The monomer–dimer gas on a two-dimensional net with coordination 2 and 5

The infinite net has sites A, B and C in each cell (r₁,r₂). The bonds are A–A(0,1), A–B, A–C, A–C(−1,0), B–C, C–C(0,1) and their translates, where a bare letter means cell 0. Dimers cover bonds, no two sharing a site, with activity z = 1. Bound the pressure p = lim (ln Z)/N per site.

Bounds are rounded outwards (lower ones down, upper ones up). Gaps and percentages come from the printed numbers.

By Heilmann–Lieb the matching polynomial's roots are real, with squares x ≤ 4(5 − 1) = 16. So p is the mean of g(x) = ½ ln(1 + x), whose derivatives alternate in sign. By Godsil, ⟨xᵏ⟩ counts closed walks of length 2k on the tree of self-avoiding paths.

From A or C, the paths of 1, 2, … steps number 5, 17, 54, 166, 505, and the closed walks of 2, 4, … steps 5, 5² + 4×4 + 1 = 42, 5³ + 2×5×17 + 4×4² + 1² + 54 = 414, then 4420 and 49474.
From B, the paths of 1, 2, … steps number 2, 8, 30, 102, 304, and the closed walks of 2, 4, … steps 2, 2² + 2×4 = 12, 2³ + 2×2×8 + 2×4² + 30 = 102, then 1008 and 10774.
With one ring of 3 bonds per cell, the mean first departs from that on the tree of all non-reversing paths at k = 3: 312 − 6×1/3 = 310.

For k = 0, 1, …, the moments mₖ = ⟨xᵏ⟩ begin 1, 4, 32, 310, 9848/3, 36574, 421046, 4958888. The means of (16 − x)xᵏ begin 12, 32, 202, 5032/3, 47846/3, 164138.

A Gauss, Radau or Lobatto rule replaces the spectrum by a few weighted nodes with the same moments up to order K, fixing none, one or both ends of x's range as nodes. The others are the roots of a polynomial that is orthogonal under the weight which vanishes at those ends. The rule integrates a Hermite interpolant of g, whose remainder has one sign, so rules with a node at 0 give lower bounds and the others upper bounds.
K = 1: Lobatto gives (3/4) g(0) + (1/4) g(16), so p ≥ 0.354.
   Gauss gives g(4), so p ≤ 0.805.
K = 2: Radau gives (1/2) g(0) + (1/2) g(8), so p ≥ 0.549.
   Radau gives (9/10) g(8/3) + (1/10) g(16) ≈ 0.585 + 0.142, so p ≤ 0.727.
K = 3: Lobatto gives (175/404) g(0) + 0.5233 g(101/16) + (27/620) g(16) ≈ 0 + 0.5206 + 0.0617, so p ≥ 0.582.
   Gauss, from the roots of 8x² − 91x + 108, gives 0.6944 g((91 − 5√193)/16) + 0.3056 g((91 + 5√193)/16) ≈ 0.296 + 0.367, so p ≤ 0.663.
K = 4: Radau, from the roots of 162x² − 2408x + 6709, gives 0.3370 g(0) + 0.4562 g(3.714) + 0.2068 g(11.15) ≈ 0 + 0.3537 + 0.2582, so p ≥ 0.611.
   Radau, from the roots of 150x² − 1464x + 1379, gives 0.6339 g(1.056) + 0.34634 g(8.7038) + 0.01975 g(16) ≈ 0.228 + 0.394 + 0.028, so p ≤ 0.650.
K = 5: Lobatto, from the roots of 28959x² − 385956x + 918413, gives 0.3076 g(0) + 0.4394 g(3.101) + 0.2443 g(10.23) + 0.008704 g(16) ≈ 0 + 0.310 + 0.295 + 0.012, so p ≥ 0.617.
   Gauss, from the roots of 6783x³ − 123072x² + 533981x − 300350, gives 0.5214 g(0.6589) + 0.3261 g(5.704) + 0.1525 g(11.78) ≈ 0.1320 + 0.3102 + 0.1943, so p ≤ 0.637.
K = 6: Radau, from the roots of 450525x³ − 9732018x² + 58619487x − 84455351, gives 0.25740 g(0) + 0.38421 g(2.104) + 0.24115 g(7.310) + 0.11724 g(12.19) ≈ 0 + 0.2176 + 0.2553 + 0.1512, so p ≥ 0.6241.
   Radau, from the roots of 6780123x³ − 112924182x² + 435221289x − 207410233, gives 0.48559 g(0.55338) + 0.32666 g(4.9628) + 0.18388 g(11.139) + 0.003869 g(16) ≈ 0.10693 + 0.29163 + 0.22952 + 0.00548, so p ≤ 0.6336.

Gaps are relative to the last row's midpoint, p ≈ 0.628, and some odd K are skipped.
K | p ≥ | p ≤ | gap/p
6 | 0.6241 | 0.6336 | 1.5%
7 | 0.6254 | 0.6303 | 0.78%
8 | 0.6270 | 0.6297 | 0.43%
10 | 0.62790 | 0.62861 | 0.11%
12 | 0.62814 | 0.62835 | 0.033%
14 | 0.628209 | 0.628270 | 0.0097%
These rules and 14 exact moments took 1 s. The Mayer series begins 2 − 8 + 155/3 − 1231/3 ≈ −364.7, with growing terms. At K = 8, knowing only x ≤ 32 gives p ≤ 0.6300, and having no ceiling p ≤ 0.6303, which multiply the gap by 1.1 and 1.2.

The covered share of the sites is ρ = ⟨zx/(1 + zx)⟩. Its derivatives in x alternate too, and the rules without the top node are Padé approximants. These are the first few.
ρ ≤ 4z/(1 + 4z) = 0.8000
ρ ≥ 4z/(1 + 8z) ≥ 0.4444
ρ ≤ (32z + 108z²)/(8 + 91z + 108z²) ≤ 0.6764
ρ ≥ (648z + 4448z²)/(162 + 2408z + 6709z²) ≥ 0.5491
ρ ≤ (27132z + 275232z² + 300350z³)/(6783 + 123072z + 533981z² + 300350z³) ≤ 0.6252
K = 14 gives 0.59716 ≤ ρ ≤ 0.59765. The Bethe approximation, which ignores rings, gives p ≈ 0.6317, and that lies 0.55% of p above the upper bound.